The mixture A₂B₂C₂ in a one-dimensional trap, with contact forces

Two bosons A of mass 2, two bosons B of mass 2 and two bosons C of mass 1 move in ℝ, each with p²/2m + ½mx² (ħ = ω = 1). A pair at distance r has V = −0.5δ(r) for AA, V = 0.5δ(r) for AB, V = −0.25δ(r) for AC, V = −0.5δ(r) for BB, V = δ(r) for BC and V = 0.25δ(r) for CC. E is the ground-state energy.

Bounds, including those on the pairs' levels, are rounded outwards (lower ones down, upper ones up). The gap and percentages come from the printed numbers.

The total mass is 4 + 4 + 2 = 10. Post's identity makes H − 1/2 a sum of pair terms ½wp² + ½kr² + V, with k = mm′/10 and w = (m + m′)²/(10mm′). For gδ(r) the lowest level is η√(wk), where 2Γ(¾ − η/2)/Γ(¼ − η/2) = −γ and γ = g/(w³k)^¼.
pair | number | k | w | √(wk) | γ | η | level ≥
AA | 1 | 2/5 | 2/5 | 0.40000 | −1.250 | −0.66154 | −0.2647
AB | 4 | 2/5 | 2/5 | 0.4000 | 1.250 | 0.9531 | 0.3812
AC | 4 | 1/5 | 9/20 | 0.3000 | −0.6804 | −0.0042 | −0.0013
BB | 1 | 2/5 | 2/5 | 0.40000 | −1.250 | −0.66154 | −0.2647
BC | 4 | 1/5 | 9/20 | 0.3000 | 2.72166 | 1.1649 | 0.3494
CC | 1 | 1/10 | 2/5 | 0.2000 | 0.8839 | 0.8608 | 0.1721
So E ≥ 0.5 − 0.2647 + 4 × 0.3812 − 4 × 0.0013 − 0.2647 + 4 × 0.3494 + 0.1721 = 3.0599.

The internal kinetic energy of A₂, B₂ and C₂ can be reshared, since any normalized mix of pᵢ − P/N, pⱼ − P′/N′ and two species' relative momentum is conjugate to r, with P and P′ their total momenta. A share s from N bosons of total mass M gives like pairs w = 4s/M, and n unlike pairs √w = Σ√(s(N − 1)²/Mn) + √((M + M′)²/10MM′n). A gives 0.64 (was 2/5) to AA, 0.17 (was 2/5) to AB and 0.19 (was 1/5) to AC; B gives 0.18 (was 2/5) to AB, 0.67 (was 2/5) to BB and 0.15 (was 1/5) to BC; C gives 0.51 (was 2/5) to AC, 0.39 (was 2/5) to BC and 0.1 (was 1/5) to CC (70 ms to optimize).
pair | w, rounded down | √(wk) | γ | η | level ≥
AA | 0.64 × 1 ≥ 0.64000 | 0.5060 | −0.8787 | −0.2052 | −0.1039
AB | [√(0.17 × 1/16) + √(0.18 × 1/16) + √(1/10)]² ≥ 0.27601 | 0.33227 | 1.6511 | 1.03076 | 0.3424
AC | [√(0.19 × 1/16) + √(0.51 × 1/8) + √(9/80)]² ≥ 0.48562 | 0.3116 | −0.64263 | 0.0310 | 0.0096
BB | 0.67 × 1 ≥ 0.67000 | 0.5177 | −0.8490 | −0.1733 | −0.0898
BC | [√(0.15 × 1/16) + √(0.39 × 1/8) + √(9/80)]² ≥ 0.42644 | 0.2920 | 2.834 | 1.1750 | 0.3431
CC | 0.1 × 2 ≥ 0.20000 | 0.14142 | 1.4865 | 1.00135 | 0.1416
Now E ≥ 0.5 − 0.1039 + 4 × 0.3424 + 4 × 0.0096 − 0.0898 + 4 × 0.3431 + 0.1416 = 3.2283.

From above take exp(−½Σar²), with a = 0.81 for AA, 0.2 for AB, 0.3 for AC, 0.83 for BB, 0.014 for BC and 0.084 for CC. A pair has ⟨r²⟩ = (1/2)R and ⟨δ⟩ = 1/√(πR), where R is its resistance in a network of conductances a. Modes within A have stiffness 2 × 0.81 + 2 × 0.2 + 2 × 0.3 = 2.62, within B have stiffness 2 × 0.2 + 2 × 0.83 + 2 × 0.014 = 2.088 and within C have stiffness 2 × 0.3 + 2 × 0.014 + 2 × 0.084 = 0.796. Energies are rounded up.
pair | R | (1/4)a(1/m + 1/m′) | (1/4)kR | ⟨V⟩ | all such pairs
AA | 2/2.62 ≈ 0.7634 | 0.2025 | 0.0764 | −0.3228 | −0.0439
AB | (1/2)/2.62 + (1/2)/2.088 + 1/0.8535 ≈ 1.602 | 0.0500 | 0.1602 | 0.2229 | 1.7324
AC | (1/2)/2.62 + (1/2)/0.796 + 1/1.25234 ≈ 1.617 | 0.1125 | 0.0809 | −0.1109 | 0.3300
BB | 2/2.088 ≈ 0.9579 | 0.2075 | 0.0958 | −0.2882 | 0.0151
BC | (1/2)/2.088 + (1/2)/0.796 + 1/0.5360 ≈ 2.733 | 0.0053 | 0.1367 | 0.3413 | 1.9332
CC | 2/0.796 ≈ 2.513 | 0.0420 | 0.0629 | 0.0890 | 0.1939
With the centre of mass, E ≤ 4.6607.

So 3.2283 ≤ E ≤ 4.6607. The gap 1.4324 is 42% of the trial state's Σ|⟨V⟩| = 3.40, and resharing closed 11% of Post's. Gaussians of the unrounded widths overshoot the reshared levels by totals of 0.0671 for AA, 0.3351 for AB, 0.1418 for AC, 0.0723 for BB, 0.6956 for BC and 0.0302 for CC, leaving 0.0903 for the trial state's extra kinetic energy and rounding. Repulsion wins, as E is above the free 3.

Changing only AB gives:
V for AB | A's share to AB | Post | reshared | upper
−0.5δ(r) | 0.474 | 0.476 | 0.574 | 2.347
0.25δ(r) | 0.12 | 2.781 | 2.986 | 4.196
δ(r) | 0.24 | 3.364 | 3.481 | 5.478